H₂⁺ at a bond length of 2 in a spheroidal cavity and in an electric field: bounding the mean of (2z² − x² − y²)/2 from both sides by a moment bootstrap

An electron moves around two fixed nuclei on the z axis: A, of charge 1, at z = −1, and B, of charge 1, at z = 1. Its distances are a from A and b from B. An electric field of −0.6 is parallel to z. A hard wall confines it to a + b ≤ 4. E is the ground-state energy. In atomic units, without the constant Coulomb energy between A and B,
  H = −∇²/2 + V, with V = −1/a − 1/b − 3z/5.
Take it as known from a trial state that E ≤ −0.6703. The trial state's other means are not bounds, however. The task is to bound the mean of (2z² − x² − y²)/2 in the exact state, without a basis set.

Use the prolate spheroidal coordinates λ = (a + b)/2 and μ = (a − b)/2, and let p = λ² − μ², so that 1 ≤ λ ≤ 2, −1 ≤ μ ≤ 1 and V = −2λ/p − 3λμ/5. The lowest state is unique and has no nodes, so it is a function of λ and μ. With Δ = ∇²,
  |∇λ|² = (λ² − 1)/p, |∇μ|² = (1 − μ²)/p, ∇λ·∇μ = 0, Δλ = 2λ/p, Δμ = −2μ/p.
The quantity to bound is the mean of O = 1/2 − λ²/2 − μ²/2 + 3λ²μ²/2. In the trial state, which comes from a large variational calculation, this mean is about 0.38 (computed).

Let ψ be the lowest state, ⟨X⟩ the mean of X with weight |ψ|², and g = ∇ ln ψ. For any function f, ⟨f(H − E)⟩ = 0, which after integrating by parts reads
  ⟨f|g|²/2 + f(V − E) − Δf/4⟩ = 0.
For any vector field Y, integrating by parts gives
  ⟨Y·g + div Y/2⟩ = 0,
where div(h∇v) = ∇h·∇v + hΔv. Here Y and ∇f must stay bounded near the charges, have no jumps, and grow at most like a power, so that no boundary term is left. The bootstrap keeps a few of these identities, forgets that they come from a wave function, and allows any probability distribution of the configuration and of g that satisfies them. The bound is the most extreme mean of any allowed distribution. An identity that this distribution already satisfies can't improve it alone. One that it violates may not either, if other distributions tie with it. To prove a bound, add the identities with multipliers, so that f and Y become sums. Completing the square in g gives
  ⟨f(V − E) − Δf/4 + div Y/2 − |Y|²/(2f)⟩ ≤ 0, provided that f ≥ 0.
As f ≥ 0, this stays true with E raised to −0.6703. Call the function in these brackets U. Then if O + U ≥ C everywhere, ⟨O⟩ ≥ C, and if O − U ≤ C everywhere, ⟨O⟩ ≤ C. “Proved” means that this was verified rigorously for all configurations by Bernstein subdivision. Proved bounds are rounded outwards. Limits are for ε → 0⁺, and a vanishing probability can still add to a mean that is large there. The distributions are rounded, so they meet even the kept identities only to within about 3% of their terms.

Each round scans a list of 26 simple identities for single additions, taking each f with its matching Y. It also looks for groups, by adding all the identities up to some degree and, if they gain, dropping the least useful in turn. It sets aside additions that gain too little, are numerically doubtful, or would bring more than 6 new identities or 14 in all. Of the rest it keeps the one with the largest estimate of ln(old gap/new gap)/(n + 1), even if another has a better bound. Here n is the number of identities added, and the gap is to the trial state's mean of O. Any other additions shown are picked afterwards, and only if their bounds are worse and don't nearly tie. The tests on the distributions also come afterwards, and play no part in the choice.

First the lower bound. Start with (1) and (2):
  (1) f = 1: ⟨|g|²⟩/2 − 2⟨λ/p⟩ − 3⟨λμ⟩/5 − E = 0.
  (2) Y = ∇λ: ⟨∇λ·g⟩ + ⟨λ/p⟩ = 0.
These alone give nothing beyond the range of O itself (computed).

Round 1. Some of the candidate identities:
  (3) Y = μ∇μ: ⟨μ∇μ·g⟩ + ⟨1/p⟩/2 − 3⟨μ²/p⟩/2 = 0.
  (4) f = λ: ⟨λ|g|²⟩/2 − ⟨λ/p⟩/2 − 2⟨λ²/p⟩ − 3⟨λ²μ⟩/5 − E⟨λ⟩ = 0.
  (5) Y = λ∇λ: ⟨λ∇λ·g⟩ + 3⟨λ²/p⟩/2 − ⟨1/p⟩/2 = 0.
  (6) Y = ∇μ: ⟨∇μ·g⟩ − ⟨μ/p⟩ = 0.
  (7) f = λ²: ⟨λ²|g|²⟩/2 + ⟨1/p⟩/2 − 3⟨λ²/p⟩/2 − 2⟨λ³/p⟩ − 3⟨λ³μ⟩/5 − E⟨λ²⟩ = 0.
  (8) Y = λ∇μ: ⟨λ∇μ·g⟩ − ⟨λμ/p⟩ = 0.
  (9) f = μ: ⟨μ|g|²⟩/2 + ⟨μ/p⟩/2 − 2⟨λμ/p⟩ − 3⟨λμ²⟩/5 − E⟨μ⟩ = 0.
  (10) Y = μ∇λ: ⟨μ∇λ·g⟩ + ⟨λμ/p⟩ = 0.
Adding identities to those kept so far would give (computed):
  (6): no gain (meaning under about 1% of what is left to gain)
  (3), (4), (5) and (7): ⟨O⟩ ≥ −0.63
  (8): no gain
  (9) and (10): no gain
  (3): no gain
Keep (3), (4), (5) and (7). Leaving one of them out would give, for example (computed):
  (3), (4) and (5) alone: ⟨O⟩ ≥ −1.38
  (3), (4) and (7) alone: ⟨O⟩ ≥ −0.81
With f = −3.794 + 5.9λ − 2λ² and Y = (2.02 − λ)∇λ − 0.3μ∇μ, ⟨O⟩ ≥ −0.66 is proved.

Round 2. Some of the candidate identities:
  (11) Y = λμ∇μ: ⟨λμ∇μ·g⟩ + ⟨λ/p⟩/2 − 3⟨λμ²/p⟩/2 = 0.
  (12) f = λ³: ⟨λ³|g|²⟩/2 + 3⟨λ/p⟩/2 − 3⟨λ³/p⟩ − 2⟨λ⁴/p⟩ − 3⟨λ⁴μ⟩/5 − E⟨λ³⟩ = 0.
Adding identities to those kept so far would give (computed):
  (10): no gain
  (8): no gain
  (11) and (12): ⟨O⟩ ≥ −0.29
  (6): no gain
Keep (11) and (12). Leaving one of them out would give, for example (computed):
  (11) alone: ⟨O⟩ ≥ −0.51
  (12) alone: ⟨O⟩ ≥ −0.55
With f = 3.66 − 8.46λ + 6.4λ² − 1.5λ³ and Y = (λ − 1)∇λ + (4λμ − 4.5μ)∇μ, ⟨O⟩ ≥ −0.32 is proved.
One more round was tried, but did not end in a better proved bound.

Now the upper bound. Start with (1) and (2).
These alone give nothing beyond the range of O itself (computed).

Round 1. Some of the candidate identities:
  (13) f = μ²: ⟨μ²|g|²⟩/2 − ⟨1/p⟩/2 + 3⟨μ²/p⟩/2 − 2⟨λμ²/p⟩ − 3⟨λμ³⟩/5 − E⟨μ²⟩ = 0.
Adding identities to those kept so far would give (computed):
  (3): ⟨O⟩ ≤ 3.8
  (6): no gain
  (4), (7), (11) and (13): ⟨O⟩ ≤ 2.2
  (4) and (5): no gain
Keep (4), (7), (11) and (13). Leaving one of them out would give, for example (computed):
  (4), (7) and (13) alone: ⟨O⟩ ≤ 3.9
  (4), (11) and (13) alone: ⟨O⟩ ≤ 3.1
With f = −7.39 + 11λ − 3.6λ² + 0.7μ² and Y = 1.75∇λ − 1.2λμ∇μ, ⟨O⟩ ≤ 2.25 is proved.
The allowed distribution with the largest ⟨O⟩ is about this one (computed), which no wave function has:
  probability 0.499 at λ = 2, μ = 1 (at the wall, on the axis, 1.0 from B), with g = −1.92∇λ + 2.64∇μ
  probability 0.48 at λ = 1.028, μ = 0.72 (0.31 from B), with g = −3.67∇λ + 1.86∇μ
  probability 0.021 at λ = 2, μ = 0 (at the wall, in the midplane), with g = −8.33∇λ

Round 2. Some of the candidate identities, tested on this distribution with E = −0.6703:
  (14) Y = λ²∇λ: ⟨λ²∇λ·g⟩ + 2⟨λ³/p⟩ − ⟨λ/p⟩ = 0.
    Here the left side is −4.55 + 4.68 − 1.26 ≈ −1.13.
  (5) as above.
    Here the left side is −2.37 + 2.44 − 0.53 ≈ −0.46.
  (8) as above.
    Here the left side is 0.821 − 0.993 ≈ −0.172.
Adding identities to those kept so far would give (computed):
  (14): ⟨O⟩ ≤ 1.86
  (5): ⟨O⟩ ≤ 1.83
  (8): ⟨O⟩ ≤ 2.19
Keep (5). With f = −5.58 + 8.8λ − 3λ² + 0.26μ² and Y = (2.9 − 1.2λ)∇λ − 1.2λμ∇μ, ⟨O⟩ ≤ 1.88 is proved.
The allowed distribution with the largest ⟨O⟩ is about this one (computed), which no wave function has:
  probability 0.567 at λ = 1.131, μ = 0.74 (0.39 from B), with g = −2.28∇λ + 1.48∇μ
  probability 0.28 at λ = 2, μ = 0.967 (at the wall, 1.0 from B), with g = −1.9∇λ + 8.82∇μ
  probability 0.15 at λ = 1.75, μ = 1 (on the axis, 0.75 from B), with g = −0.896∇λ + 2.35∇μ
  probability 0.003 at λ = 2, μ = 0 (at the wall, in the midplane), with g = −25∇λ

Round 3. Some of the candidate identities, tested on this distribution with E = −0.6703:
  (9) as above.
    Here the left side is 1.46 + 0.37 − 1.91 − 0.68 + 0.56 ≈ −0.20.
  (15) f = λμ: ⟨λμ|g|²⟩/2 − 2⟨λ²μ/p⟩ − 3⟨λ²μ²⟩/5 − E⟨λμ⟩ = 0.
    Here the left side is 2.30 − 2.62 − 1.14 + 0.86 ≈ −0.60.
  (16) f = μ³: ⟨μ³|g|²⟩/2 − 3⟨μ/p⟩/2 + 3⟨μ³/p⟩ − 2⟨λμ³/p⟩ − 3⟨λμ⁴⟩/5 − E⟨μ³⟩ = 0.
    Here the left side is 1.10 − 1.10 + 1.41 − 1.30 − 0.57 + 0.42 ≈ −0.04.
  (8) as above.
    Here the left side is 0.692 − 0.953 ≈ −0.261.
  (17) f = λ²μ: ⟨λ²μ|g|²⟩/2 + ⟨μ/p⟩/2 − ⟨λ²μ/p⟩ − 2⟨λ³μ/p⟩ − 3⟨λ³μ²⟩/5 − E⟨λ²μ⟩ = 0.
    Here the left side is 3.89 + 0.37 − 1.31 − 3.85 − 2.01 + 1.39 ≈ −1.52.
  (6) as above.
    Here the left side is 0.571 − 0.735 ≈ −0.164.
  (18) Y = λμ∇λ: ⟨λμ∇λ·g⟩ + 3⟨λ²μ/p⟩/2 − ⟨μ/p⟩/2 = 0.
    Here the left side is −1.66 + 1.96 − 0.37 ≈ −0.07.
Adding identities to those kept so far would give (computed):
  (8): ⟨O⟩ ≤ 1.77
  (9), (15), (16) and (17): ⟨O⟩ ≤ 1.44
  (6): ⟨O⟩ ≤ 1.79
  (15) and (18): ⟨O⟩ ≤ 1.79
Keep (9), (15), (16) and (17). Leaving one of them out would give, for example (computed):
  (9), (15) and (16) alone: ⟨O⟩ ≤ 1.73
  (9), (15) and (17) alone: ⟨O⟩ ≤ 1.55
With f = −0.88 + 1.8λ − 6.3μ − 0.6λ² + 8.6λμ + 2.2μ² − 3λ²μ − 0.9μ³ and Y = (2.74 − 0.9λ)∇λ − 1.5λμ∇μ, ⟨O⟩ ≤ 1.48 is proved.
One more round was tried, but did not end in a better proved bound.

Together, −0.32 ≤ ⟨O⟩ ≤ 1.48.